A moment bootstrap for the extended Hubbard model on the triangular lattice at n = 3/5

Spin-½ electrons move on an infinite two-dimensional lattice. The bond vectors, in the lattice basis, are (1,0), (0,1), (1,1). Each site has six bonds.

  H = Σ_bonds [−t T_ij + V n_i n_j] + Σ_sites U d_i,

with T_ij = Σ_σ (c†_iσ c_jσ + h.c.), n_i = n_i↑ + n_i↓ and d_i = n_i↑ n_i↓. Here t = 1, V = 0.5 and U = 3. There are n = 3/5 electrons per site, and e is the ground-state energy per site. Which families of operators raise the lower bound on e most?

Bounds on e are rounded outwards (lower ones down, upper ones up), and a tiny safety margin can shift even round values. Gaps and percentages come from the rounded bounds.

For any operators O_a, the matrix ⟨O_a† O_b⟩ is positive semidefinite. The expectation values (moments) of a ground state averaged over the symmetries of H obey this. So the least energy of all symmetric moments that do, and that have the given density, is a lower bound, which a sum of squares certifies. Sites are named by position, so 10 is the site at (1,0). The equation of motion
  [c↑(11), H] = −[c↑(00) + c↑(01) + c↑(10) + c↑(12) + c↑(21) + c↑(22)] + 3 n↓(11) c↑(11) + 0.5 [n(00) + n(01) + n(10) + n(12) + n(21) + n(22)] c↑(11)
suggests which O to try.

Positive density matrices on single bonds, kept throughout, give e ≥ −3.3001. At that optimum the amplitudes g = ⟨c†_i↑ c_j↑⟩ around a site have Σg² = 6 × 0.300² ≈ 0.540, above Pauli's limit ⟨n↑⟩(1 − ⟨n↑⟩) = 0.300 × 0.700 ≈ 0.210. Operators are taken from windows: those of radius 0 to 2, counted in bonds, around the site 00 hold 1, 7 and 19 sites. Taking as O every c_i and c†_i in the largest window gives −1.7988. That optimum has Σg² = 6 × 0.175² ≈ 0.184. The site is empty, spin up, spin down or doubly occupied with probabilities 0.450, 0.250, 0.250 and 0.050, for which Cauchy–Schwarz allows 0.250(√0.450 + √0.050)² ≈ 0.200. Adding b_iσ = (2n_i,−σ − 1)c_iσ gives −1.7850. With windows of radius 0, 1 and 2 this bound is −3.3001, −1.9203 and −1.7850.

Upper bounds come from trial states. Uncorrelated sites, filled at random so as to minimize just the on-site terms, have energy 0.54. A Hartree–Fock state with no appreciable local spins and about equal densities on all sites gives e ≤ −1.2362. Separate strips holding 5/6 of the bonds, in matrix-product states of bond dimension 50, give e ≤ −1.0401. A gap is the distance from a lower bound to −1.2362, relative to the energy 0.54 + 1.2362 = 1.7762 gained over the uncorrelated sites.

Each round now tries every remaining family and keeps the best. One-site operators fill the window of radius 2, and the others that of radius 1, which has 12 bonds. Here a pair i, j is a bond; a triple i, j, k is any three connected sites; l is two bonds from i; ñ_i = n_i − 1; S is the spin. Adjoints and all spin components are included. The 4-site ρ is the density matrix of the sites 00 01 10 11. A ground state also has ⟨[H, O]⟩ = 0, which is tried for number-conserving O of low degree whose equation needs no new moments. Each entry is the rise of the rounded lower bound, in percent of the distance 0.5488 from −1.7850 to the upper bound, and 0 stands for anything under 0.05.
family | new moments at first | round 1 | round 2 | round 3 | round 4
{n_i, n_i², S_i, c†_i c_j} | 77 | 44.5 | 0.8 | 0.1 | 0
{c_i c_i, c_i c_j} | 30 | 6.8 | 0.3 | 0.2 | 0.1
ñ_i c_j | 54 | 57.9 | kept | kept | kept
S_i c_j | 64 | 1.9 | 2.6 | 1.4 | kept
c†_i c_j c_j | 55 | 3.2 | 0.9 | 0.5 | 0.3
S_i S_j | 16 | 0 | 0 | 0 | 0
{c†_i b_j, b†_i b_j} | 128 | 0.1 | 0 | 0 | 0
S_i b_j | 64 | 2.8 | 0.3 | 0.3 | 0
ñ_i b_j | 54 | 44.5 | 2.0 | 0.6 | 0.1
c†_i c_j c_k | 498 | 0 | 3.7 | kept | kept
c_i c_l | 15 | 0 | 0 | 0 | 0
S_i c_l | 66 | 0 | 0 | 0.3 | 0.5
4-site ρ | 261 | 42.1 | 2.2 | 0.5 | 0.1
⟨[H, O]⟩ = 0 | 0 | no equations | no equations | 0.3 | 0.1
Once ñ_i c_j is in, the gain from c†_i c_j c_k grows from 0% to 3.7%. Most of what {n_i, n_i², S_i, c†_i c_j} offered in round 1 is also supplied by ñ_i c_j. Most of what ñ_i b_j offered in round 1 is also supplied by ñ_i c_j.

In the ladder each row adds to those above it. The last columns are some uncertified means at one optimum. Sums and limits use their unrounded values.
added | moments | largest matrix | seconds for this solve alone | lower bound | gap | d_i | T_ij | n_i n_j | S_i·S_j | Σg² | its Cauchy–Schwarz limit
bonds only | 10 | 4 | <0.1 | −3.3001 | 116% | 0.050 | 1.200 | 0.100 | −0.075 | 0.540 | 0.200
c_i | 17 | 19 | <0.1 | −1.7988 | 32% | 0.050 | 0.700 | 0.099 | −0.031 | 0.184 | 0.200
b_i | 31 | 38 | <0.1 | −1.7850 | 31% | 0.072 | 0.695 | 0.055 | −0.041 | 0.181 | 0.208
ñ_i c_j | 85 | 62 | 0.1 | −1.4673 | 13% | 0.059 | 0.680 | 0.264 | −0.106 | 0.173 | 0.204
c†_i c_j c_k | 614 | 188 | 7 | −1.4471 | 12% | 0.058 | 0.683 | 0.284 | −0.075 | 0.175 | 0.204
S_i c_j | 696 | 212 | 16 | −1.4395 | 11% | 0.060 | 0.684 | 0.289 | −0.056 | 0.176 | 0.205
S_i c_l | 770 | 230 | 18 | −1.4370 | 11% | 0.062 | 0.685 | 0.288 | −0.055 | 0.176 | 0.205

From the bound −1.4370 after round 4, leaving out c_i costs 0.1737; ñ_i c_j costs 0.1449; b_i costs 0.0600; c†_i c_j c_k costs 0.0149; S_i c_j costs 0.0083; S_i c_l costs 0.0025.

The gap 0.2008 of the best bound splits among the terms of H by the difference of their uncertified means:
term | coefficient per site | mean in the bound | in the best trial state | part of the gap
d_i | 3 | 0.062 | 0.090 | 0.084
T_ij | −3 | 0.685 | 0.655 | 0.090
n_i n_j | 1.5 | 0.288 | 0.306 | 0.027

Result: −1.4370 ≤ e ≤ −1.2362, a gap of 11%.